Moment hierarchy for the spin-1/2 Heisenberg model on the stacked J₁–J₂ square lattice, J = (1, 1, 1)

Spins 1/2 sit on the infinite stacked J₁–J₂ square lattice (identical layers directly above each other). Its 3D cell has one site (A), and A(1,0,0) is A shifted by (1,0,0) cells. Each cell's five bonds form three symmetry classes:
class 1, J₁ = 1: A–A(1,0,0), A–A(0,1,0) (in a layer, making sheets)
class 2, J₂ = 1: A–A(1,1,0), A–A(1,−1,0) (in a layer, making sheets)
class 3, J₃ = 1: A–A(0,0,1) (between layers, making chains)
H = Σ J Sᵢ·Sⱼ counts each bond once, with ħ = 1. Bound the ground-state energy per site, e.

Bounds and proved ranges are rounded outwards (lower ends down, upper ends up), and a tiny safety margin can shift even round values. Gaps and percentages come from the printed numbers.

Let c₁, c₂, c₃ be the means of ⟨S·S⟩ over each class. Then e = 2c₁ + 2c₂ + c₃. Squares give a first bound. Their four-spin terms cancel by S×S = iS, and an unbonded pair is given its extreme S·S.
Let S be A's spin, and L₁ the sum over A(1,0,0), A(−1,0,0), A(0,1,0), A(0,−1,0), L₂ the sum over A(1,1,0), A(−1,−1,0), A(1,−1,0), A(−1,1,0) and L₃ the sum over A(0,0,1), A(0,0,−1). For U = −4.2 S − 0.4 L₁ − 0.4 L₂ − 0.5 L₃ + iS×(0.8 L₁ + 0.9 L₂ + L₃) and V = 2.1 + S·(0.8 L₁ + 0.9 L₂ + L₃),
  0 ≤ U†·U + V² = 17.64 + 12.16 S·L₁ + 13.17 S·L₂ + 14.8 S·L₃ + 0.64 L₁² + 1.4 L₁·L₂ + 1.6 L₁·L₃ + 0.7675 L₂² + 1.75 L₂·L₃ + L₃².
On average S·L₁ = 4c₁, S·L₂ = 4c₂, S·L₃ = 2c₃, L₁² ≤ 4 + 8c₂, L₁·L₂ ≤ 2 + 8c₁, L₁·L₃ ≤ 2, L₂² ≤ 6, L₂·L₃ ≤ 2 and L₃² ≤ 2, so 59.84 c₁ + 57.8 c₂ + 29.6 c₃ ≥ −36.305.
Multiplying by 0.03378 gives e ≥ −1.22639 + R, with the remainder R = −0.0214 c₁ + 0.04752 c₂ + 0.00012 c₃ (rounded away from zero). Since c₁ ≤ 1/4, c₂ ≥ −3/4 and c₃ ≥ −3/4, R ≥ −0.04108. So e ≥ −1.2675.

Any state bounds e from above. These repeat a unit along the given cell vectors, perhaps with commuting or disjoint gates on top, so that interval arithmetic can evaluate them on the infinite lattice.
optimized unit | repeated by | e ≤
two unentangled spins | (1,0,0) (0,1,1) (0,1,−1) | −0.75 + 10⁻⁶
two spins with 10 commuting gates exp(−iθSᶻSᶻ), one a bond, in local axes | (1,0,0) (0,1,1) (0,1,−1) | −0.9034
one 16-site cluster | (2,2,0) (2,−2,0) (0,0,2) | −0.8454
one 16-site cluster joined by four 4-site gates | (2,2,0) (2,−2,0) (0,0,2) | −0.8891

The matrix ⟨P†Q⟩ over any list of operators is positive semidefinite in every state. A ground state averaged over symmetries keeps its energy, so entries can be equated under translations and 16 point operations, and many vanish or coincide by spin symmetries and time reversal. Optimizing over the remaining entries, or moments, is a semidefinite program, whose dual certificate is verified in interval arithmetic. The list is centred on A, with 1 included, and reach is the sum of an operator's sites' distances from the centre, in bonds. For example, with A, A(1,0,0), A(1,1,0) as sites 0 to 2, the matrix's real part, summed over components, includes
P \ Q | S₀ | S₁ | S₂ | iS₀×S₁ | iS₀×S₂
S₀ | 3/4 | c₁ | c₂ | −c₁ | −c₂
S₁ | c₁ | 3/4 | c₁ | c₁ | 0
S₂ | c₂ | c₁ | 3/4 | 0 | c₂
iS₀×S₁ | −c₁ | c₁ | 0 | 3/8 − (1/2)c₁ | (1/2)c₁
iS₀×S₂ | −c₂ | 0 | c₂ | (1/2)c₁ | 3/8 − (1/2)c₂

rung | operators added (how many) | moments | e ≥ | relative gap to −0.9034 | uncertified c₁, c₂, c₃ | seconds
1 | Sᵢ to reach 1 (11) | 9 | −2.2501 | 149% | 0.00, −0.75, −0.75 | <0.1
2 | Sᵢ to reach 2 (45) | 34 | −2.2501 | 149% | 0.00, −0.75, −0.75 | <0.1
3 | Sᵢ·Sⱼ on bonds to reach 4 (132) | 232 | −1.4508 | 61% | −0.02, −0.47, −0.47 | 0.2
4 | Sᵢ×Sⱼ on bonds to reach 2 (22) | 253 | −1.0360 | 15% | −0.04, −0.31, −0.34 | 0.3
5 | rank-2 SᵢSⱼ on bonds to reach 3 (88) | 478 | −1.0360 | 15% | −0.04, −0.31, −0.34 | 0.4
6 | products of spins two steps apart to reach 2 (201) | 1363 | −0.9944 | 10% | −0.04, −0.29, −0.32 | 3
7 | three-spin products to reach 2 (180) | 1363 | −0.9944 | 10% | −0.04, −0.29, −0.32 | 4
8 | Sᵢ to reach 3 (119); Sᵢ·Sⱼ on bonds to reach 5 (318); Sᵢ×Sⱼ on bonds to reach 4 (132); rank-2 SᵢSⱼ on bonds to reach 5 (318) | 4272 | −0.9657 | 6.9% | −0.04, −0.29, −0.31 | 46
Rank 2 is the symmetric traceless part of the tensor product, and pairs two steps apart get all three products. Three-spin products live on connected triples, as Sᵢ(Sⱼ·Sₖ) and Sᵢ·(Sⱼ×Sₖ). The levels of a three-arm star require c₂ + 2c₃ ≥ −1.25, but rungs 1, 2 and 3 have −2.25, −2.25 and −1.41. Rung 4 has −0.99.

Starting from rung 7's −0.9944, each group of operators is either dropped or extended by one shell, and the extensions' gains were used to choose rung 8:
operators | e ≥ if dropped | next reach (how many) | moments | e ≥ if extended
Sᵢ | −0.9944 | 3 (119) | 1796 | −0.9734
Sᵢ·Sⱼ on bonds | −0.9944 | 5 (318) | 2092 | −0.9941
Sᵢ×Sⱼ on bonds | −0.9944 | 3 (88) | 1363 | −0.9754
rank-2 SᵢSⱼ on bonds | −0.9944 | 4 (132) | 1683 | −0.9944
products of spins two steps apart | −1.0311 | 3 (465) | 2305 | −0.9916
three-spin products | −0.9944 | not run | – | –
Dropping products of spins two steps apart costs most, 0.0367 or 40% of that rung's gap. Of the extensions that were run, that of Sᵢ gains most, 0.021 or 23% of that rung's gap. Adding Sᵢ·Sⱼ on bonds gained 0.7993 at first, but none of that is lost by dropping them now.

Rung 8 raises the −1.2675 worked out above to −0.9657, with a separate certificate that isn't printed. So −0.9657 ≤ e ≤ −0.9034, which is 0.1534 to 0.2157 below the unentangled state's −0.75. Diagonalizing 16 sites with periods (2,−1,−1) (1,2,1) (0,2,−2) gives an uncertified −0.6829, which the upper bound rules out for the infinite lattice. Minimizing and maximizing a mean under rung 7 and e ≤ −0.9034 bounds it too.
symmetry-averaged mean | rung 8, uncertified | best trial state | proved range
c₁ | −0.036 | −0.021 | −0.149 to 0.021
c₂ | −0.290 | −0.283 | −0.356 to −0.127
c₃ | −0.313 | −0.295 | −0.435 to −0.151
S·S on A–A(1,0,1) (2 steps) | 0.014 | not run | −0.039 to 0.099
S·S on A–A(1,1,1) (2 steps) | 0.206 | not run | ≥ 0.049
S·S on A–A(2,0,1) (3 steps) | −0.205 | not run | −0.351 to 0.096
S·S on A–A(1,0,2) (3 steps) | −0.004 | not run | not run
S·S on A–A(2,0,2) (4 steps) | 0.210 | not run | not run

At other values of the spin S, rung 7 and a state with commuting gates, its repeating unit and angles chosen afresh for each row, give these bounds, beside the rung's uncertified means, all divided by S²:
S | e/S² ≥ | e/S² ≤ | relative gap | c₁ | c₂ | c₃ | S·S on A–A(1,0,1)
1 | −3.4634 | −3.2985 | 5.0% | −0.08 | −1.08 | −1.14 | 0.04
3/2 | −3.2986 | −3.1970 | 3.2% | −0.05 | −1.05 | −1.09 | 0.03
2 | −3.2194 | −3.1469 | 2.3% | −0.04 | −1.04 | −1.06 | 0.02
5/2 | −3.1730 | −3.1172 | 1.8% | −0.03 | −1.03 | −1.05 | 0.02
3 | −3.1427 | −3.0974 | 1.5% | −0.02 | −1.03 | −1.04 | 0.01